Low levels of an algebraically screened charge, bounded by tangent power laws

In the continuum in three dimensions, H = −½∇² + V(r) in atomic units, with V(r) = −1/(r(1 + 0.01r)³). A level (n,ℓ) has n radial nodes and angular momentum ℓ. Bound (0,0), (0,1), (0,2), (1,1), (2,0), (1,2), (0,4), (2,1) and (1,3), with errors relative to each level's binding energy.

Bounds are rounded outwards (lower ones down, upper ones up). Errors and gaps come from the printed numbers.

Here V′ = 4000000(25 + r)/(r²(100 + r)⁴) is positive, and V″ = −20000000(1000 + 50r + r²)/(r³(100 + r)⁵). If V is a convex function of h(r), each tangent c + a h lies below V and bounds every level from below, by min–max. Concavity gives upper bounds. Any contact radius t is valid. The tables round the best t, and give the tangent's a and c, the level in the potential a h, and the bound that results. Errors are measured from the middle of the node count's intervals, in the last table.

For h = −1/r, rV″ + 2V′ = −12000000/(100 + r)⁵ is negative, so V is concave in h. Then a = 4000000(25 + t)/(100 + t)⁴ and c = 0.03/(1 + 0.01t)⁴. The Coulomb levels give E ≤ c − 0.5a²/N², with N = n + ℓ + 1. This is best where t³V′ = 4000000t(25 + t)/(100 + t)⁴ equals N².
level | N | t | a | c | level of a h | upper | error
(0,0) | 1 | 1 | 0.999420 | 0.028829 | −0.499420 | −0.47059 | 0.060%
(0,1) | 2 | 4 | 0.991573 | 0.025644 | −0.122902 | −0.09725 | 0.50%
(0,2) | 3 | 9.4 | 0.960615 | 0.020944 | −0.051266 | −0.03032 | 1.9%
(1,1) | 3 | 9.4 | 0.96061 | 0.02094 | −0.05127 | −0.0303 | 4.4%
(2,0) | 3 | 9.4 | 0.96061 | 0.02094 | −0.05127 | −0.0303 | 5.6%
(1,2) | 4 | 18 | 0.8872 | 0.01547 | −0.02460 | −0.0091 | 14%
(0,4) | 5 | 34 | 0.73197 | 0.009305 | −0.010716 | −0.00141 | 27%
(2,1) | 4 | 18 | 0.8872 | 0.01547 | −0.02460 | −0.0091 | 19%
(1,3) | 5 | 34 | 0.73197 | 0.009305 | −0.010716 | −0.00141 | 48%

From below, V ≥ −1/r gives E ≥ −0.5/N²: −0.500 for (0,0), −0.1250 for (0,1), −0.0556 for (0,2), −0.0556 for (1,1), −0.0556 for (2,0), −0.0313 for (1,2), −0.0200 for (0,4), −0.0313 for (2,1) and −0.0200 for (1,3).

A validated node count gives the true levels. They are shown with the gap between the best bounds above, the uncertified mean radius, and the local power 1 + rV″/V′ there:
level | E between | envelope gap | ⟨r⟩ | power
(0,0) | −0.470872 and −0.470871 | 6.2% | 1.50 | −1.00
(0,1) | −0.097744 and −0.097743 | 28% | 5.06 | −1.02
(0,2) | −0.030910 and −0.030909 | 82% | 11.0 | −1.09
(1,1) | −0.031710 and −0.031709 | 80% | 13.1 | −1.12
(2,0) | −0.032106 and −0.032105 | 79% | 14.1 | −1.13
(1,2) | −0.010616 and −0.010615 | 209% | 23.9 | −1.28
(0,4) | −0.001922 and −0.001921 | 967% | 38.7 | −1.51
(2,1) | −0.011202 and −0.011201 | 198% | 25.9 | −1.31
(1,3) | −0.002728 and −0.002727 | 682% | 42.9 | −1.57

Of the eight steps between these levels in order of energy, the envelopes prove (0,0) < (0,1) and (0,1) < (2,0). Concavity in −1/r itself (Baumgartner–Grosse–Martin) puts (1,1) below (0,2), (2,0) below (1,1), (2,1) below (1,2) and (1,3) below (0,4), in fact by 0.00080, 0.00040, 0.00059 and 0.00081.